Lower bounds from smaller clusters, for charges (−2, +2, −2, +3) of masses (5, 3, 3, 1)

Four point charges move in continuous three-dimensional space, with H = Σ pᵢ²/2mᵢ + Σᵢ<ⱼ qᵢqⱼ/rᵢⱼ and ħ = 1. Particles 1 to 4 have charges −2, +2, −2, +3 and masses 5, 3, 3, 1. E is the bottom of the spectrum, at zero total momentum. Labels such as 12 name groups of particles. Bound E by splitting H.

Bounds are rounded outwards (lower ones down, upper ones up). Gaps, and percentages of them, come from the printed numbers.

If H is split into pieces, E is at least the sum of their ground energies. An attraction −g/r with kinetic energy νk²/2, where the momentum k is conjugate to the separation, has the ground energy −g²/(2ν). An isolated pair has ν = 1/mᵢ + 1/mⱼ:
attracting pairs | g | ν | energy alone
12 | 4 | 8/15 | −15
14 | 6 | 1.2 | −15
23 | 4 | 2/3 | −12
34 | 6 | 4/3 | −13.5

Drop the repulsions (13, 24) and divide each particle's kinetic energy equally among its attractions. Rounded down, the pairs get ν₁₂ = 4/15; ν₁₄ = 0.6; ν₂₃ = 1/3; ν₃₄ = 2/3, so E ≥ −½[16/(4/15) + 36/0.6 + 16/(1/3) + 36/(2/3)] = −111.000. Better, particle 1 gives 0.76 to 12 and 0.24 to 14; 2 gives 0.66 to 12 and 0.34 to 23; 3 gives 0.78 to 23 and 0.22 to 34; 4 gives 0.51 to 14 and 0.49 to 34. Then ν₁₂ = 0.372; ν₁₄ = 0.558; ν₂₃ = 0.3733; ν₃₄ = 0.5633, and E ≥ −½[16/0.372 + 36/0.558 + 16/0.3733 + 36/0.5633] ≥ −107.149.

At zero total momentum p₁ can be eliminated, and any combination Σcₙpₙ with cⱼ − cᵢ = 1 (and c₁ = 0) is conjugate to the separation of i and j. A semidefinite program picks
k₁₂ = p₂ + 0.52p₃ + 0.32p₄, ν₁₂ = 0.422
k₁₄ = 0.19p₂ + 0.34p₃ + p₄, ν₁₄ = 0.822
k₂₃ = −0.38p₂ + 0.62p₃ + 0.2p₄, ν₂₃ = 0.475
k₃₄ = −0.11p₂ − 0.4p₃ + 0.6p₄, ν₃₄ = 0.863
To three decimals, Σνk² is 0.531p₂² + 0.53p₃² + 1.195p₄² + 0.397p₂·p₃ + 0.396p₂·p₄ + 0.403p₃·p₄, and twice the kinetic energy is 0.533p₂² + 0.533p₃² + 1.2p₄² + 0.4p₂·p₃ + 0.4p₂·p₄ + 0.4p₃·p₄. Unrounded, the latter minus the former is positive semidefinite. So E ≥ −½[16/0.422 + 36/0.822 + 16/0.475 + 36/0.863] ≥ −78.555.

A triple can also keep part of a repulsion. Each takes a positive part of the kinetic form, which fixes its three ν (rounded here, with their shares of the isolated values; the rest of each is spent in triples that lack that pair). Its energy is at least inf (hφ)/φ for its Hamiltonian h and any φ > 0 (Barta). Here log φ is a polynomial of 255 terms in compactified distances, and Bernstein expansions verify the infimum. With optimized shares:
124: potential −2.6/r₁₂ − 3.12/r₁₄ + 3.12/r₂₄, with ν₁₂ = 0.3246 (61%), ν₁₄ = 0.4557 (38%), ν₂₄ = 0.1917 (14%). Its pair 14 alone would have −10.68, and the triple is above −10.7754.
123: potential −1.4/r₁₂ − 1.68/r₂₃ + 1.68/r₁₃, with ν₁₂ = 0.1942 (36%), ν₂₃ = 0.2639 (40%), ν₁₃ = 0.0193 (3.6%). Its pair 23 alone would have −5.347, and the triple is above −5.5530.
234: potential −2.32/r₂₃ − 2.82/r₃₄ + 2.88/r₂₄, with ν₂₃ = 0.3540 (53%), ν₃₄ = 0.4960 (37%), ν₂₄ = 0.0611 (4.6%). Its pair 34 alone would have −8.017, and the triple is above −8.0669.
134: potential −2.88/r₁₄ − 3.18/r₃₄ + 2.32/r₁₃, with ν₁₄ = 0.6837 (57%), ν₃₄ = 0.7422 (56%), ν₁₃ = 0.0192 (3.6%). Its pair 34 alone would have −6.812, and the triple is above −9.0767.
So E ≥ −10.7754 − 5.5530 − 8.0669 − 9.0767 ≥ −33.472.

From above, 200 correlated Gaussians give E ≤ −29.008, in ball arithmetic. Relative to that energy:
pieces | E ≥ | gap | seconds
pairs, equal shares | −111.000 | 283% | –
pairs, tuned shares | −107.149 | 269% | –
pairs, mixed momenta | −78.555 | 171% | 0.05
triples | −33.472 | 15% | 94
Thus −33.472 ≤ E ≤ −29.008, from the row for triples. Triples close 91% of the gap that pairs leave.

The rest is uncertified. The triples' own trial energies add up to −33.277, so up to about 4.4% of their gap comes from bounding them, and the rest from the splitting. With the repulsions dropped, the best triples would give about −75.5. In the Gaussian state the repulsion is 10.5 (13) and 14.0 (24), or 49% of the pairs' gap of 49.547. Each triple's mean in that state exceeds its bound. The last column is the loss, relative to |E|, of the best splitting without that triple and its copies.
triple | mean | excess, over all copies | loss without it
124 | −9.5534 | 1.2220 | 25%
123 | −4.9763 | 0.5767 | 10%
234 | −6.6915 | 1.3754 | 21%
134 | −7.7871 | 1.2896 | 27%

The relaxations' optimal ⟨1/r⟩, beside the Gaussian state's:
pairs | coupling | pairs' optimum | triples' optimum | Gaussians
12 | −4 | 9.48 | 5.7 | 6.17
13 | +4 | dropped | 2.6 | 2.63
14 | −6 | 7.30 | 4.0 | 3.23
23 | −4 | 8.42 | 4.4 | 3.50
24 | +6 | dropped | 1.9 | 2.33
34 | −6 | 6.95 | 4.0 | 4.07